Frustration among seven commuting Pauli strings on three qubits

Each site has a spin ½ with Pauli matrices X, Y, Z, and a string is a product of these. Using the relations among its commuting terms, find the lowest eigenvalue E₀ of
  (a) H = −2Z₁X₂ + Z₁X₃ + X₂X₃ + X₁Y₂Y₃ + 2X₁Z₂Z₃ − 3Y₁Z₂Y₃ − 3Y₁Y₂Z₃
  (b) H = −2Z₁Z₂ − Z₁X₃ + 2Z₂X₃ − Y₁X₂Y₃ − 2Y₁Y₂Z₃ − 2X₁Y₂Y₃ − 2X₁X₂Z₃
  (c) H = −X₁Z₂ − X₁Z₃ + Z₂Z₃ − Z₁X₂X₃ + 2Y₁X₂Y₃ + Y₁Y₂X₃ + 2Z₁Y₂Y₃

(a) Give each string the sign that H favours: g₁ = Z₁X₂, g₂ = −Z₁X₃, g₃ = −X₂X₃, g₄ = −X₁Y₂Y₃, g₅ = −X₁Z₂Z₃, g₆ = Y₁Z₂Y₃, g₇ = Y₁Y₂Z₃. With the projectors uₖ = (1 − gₖ)/2,
  H = −13 + 4u₁ + 2u₂ + 2u₃ + 2u₄ + 4u₅ + 6u₆ + 6u₇.

Where a product is −1, at least one factor is −1. Among the frustrated products are
  g₁g₅g₇ = (−Y₁Y₂Z₃)(Y₁Y₂Z₃) = −1, so u₁ + u₅ + u₇ ≥ 1
  g₂g₄g₇ = (−Y₁Y₂Z₃)(Y₁Y₂Z₃) = −1, so u₂ + u₄ + u₇ ≥ 1
  g₃g₆g₇ = (−Y₁Y₂Z₃)(Y₁Y₂Z₃) = −1, so u₃ + u₆ + u₇ ≥ 1
With weights 2, 2 and 2 they add up to 2u₁ + 2u₂ + 2u₃ + 2u₄ + 2u₅ + 2u₆ + 6u₇ ≥ 6. No coefficient exceeds H's, so E₀ ≥ −13 + 6 = −7.

The strings g₁, g₂ and g₄ are independent, so some state has g₁ = g₂ = g₄ = 1. In it
  g₃ = g₁g₂ = 1
  g₅ = g₁g₂g₄ = 1
  g₆ = g₁g₄ = 1
  g₇ = −g₂g₄ = −1
It pays for g₇, and has energy −13 + 6 = −7. The bounds meet, so E₀ = −7.

(b) Let g₁ = Z₁Z₂, g₂ = Z₁X₃, g₃ = −Z₂X₃, g₄ = Y₁X₂Y₃, g₅ = Y₁Y₂Z₃, g₆ = X₁Y₂Y₃, g₇ = X₁X₂Z₃. Then
  H = −12 + 4u₁ + 2u₂ + 4u₃ + 2u₄ + 4u₅ + 4u₆ + 4u₇.

Among the frustrated products are
  g₁g₂g₃ = (Z₂X₃)(−Z₂X₃) = −1, so u₁ + u₂ + u₃ ≥ 1
  g₁g₅g₇ = (−X₁X₂Z₃)(X₁X₂Z₃) = −1, so u₁ + u₅ + u₇ ≥ 1
  g₂g₅g₆ = (−X₁Y₂Y₃)(X₁Y₂Y₃) = −1, so u₂ + u₅ + u₆ ≥ 1
  g₃g₆g₇ = (−X₁X₂Z₃)(X₁X₂Z₃) = −1, so u₃ + u₆ + u₇ ≥ 1
With weights 1, 3, 1 and 1 they add up to 4u₁ + 2u₂ + 2u₃ + 4u₅ + 2u₆ + 4u₇ ≥ 6, so E₀ ≥ −12 + 6 = −6.

The strings g₁, g₂ and g₄ are independent, so some state has g₁ = g₄ = 1, g₂ = −1. In it
  g₃ = −g₁g₂ = 1
  g₅ = −g₁g₂g₄ = 1
  g₆ = g₁g₄ = 1
  g₇ = g₂g₄ = −1
It pays for g₂ and g₇, and has energy −12 + 2 + 4 = −6. The bounds meet, so E₀ = −6.

(c) Let g₁ = X₁Z₂, g₂ = X₁Z₃, g₃ = −Z₂Z₃, g₄ = Z₁X₂X₃, g₅ = −Y₁X₂Y₃, g₆ = −Y₁Y₂X₃, g₇ = −Z₁Y₂Y₃. Then
  H = −9 + 2u₁ + 2u₂ + 2u₃ + 2u₄ + 4u₅ + 2u₆ + 4u₇.

Among the frustrated products are
  g₁g₅g₇ = (Z₁Y₂Y₃)(−Z₁Y₂Y₃) = −1, so u₁ + u₅ + u₇ ≥ 1
  g₂g₄g₅ = (Y₁X₂Y₃)(−Y₁X₂Y₃) = −1, so u₂ + u₄ + u₅ ≥ 1
  g₂g₆g₇ = (Z₁Y₂Y₃)(−Z₁Y₂Y₃) = −1, so u₂ + u₆ + u₇ ≥ 1
  g₃g₄g₇ = (Z₁Y₂Y₃)(−Z₁Y₂Y₃) = −1, so u₃ + u₄ + u₇ ≥ 1
  g₃g₅g₆ = (Y₁Y₂X₃)(−Y₁Y₂X₃) = −1, so u₃ + u₅ + u₆ ≥ 1
With weights 2, 1, 1, 1 and 1 they add up to 2u₁ + 2u₂ + 2u₃ + 2u₄ + 4u₅ + 2u₆ + 4u₇ ≥ 6, so E₀ ≥ −9 + 6 = −3.

The strings g₁, g₂ and g₄ are independent, so some state has g₁ = g₄ = −1, g₂ = 1. In it
  g₃ = −g₁g₂ = 1
  g₅ = −g₂g₄ = 1
  g₆ = −g₁g₄ = −1
  g₇ = g₁g₂g₄ = 1
It pays for g₁, g₄ and g₆, and has energy −9 + 2 + 2 + 2 = −3. The bounds meet, so E₀ = −3.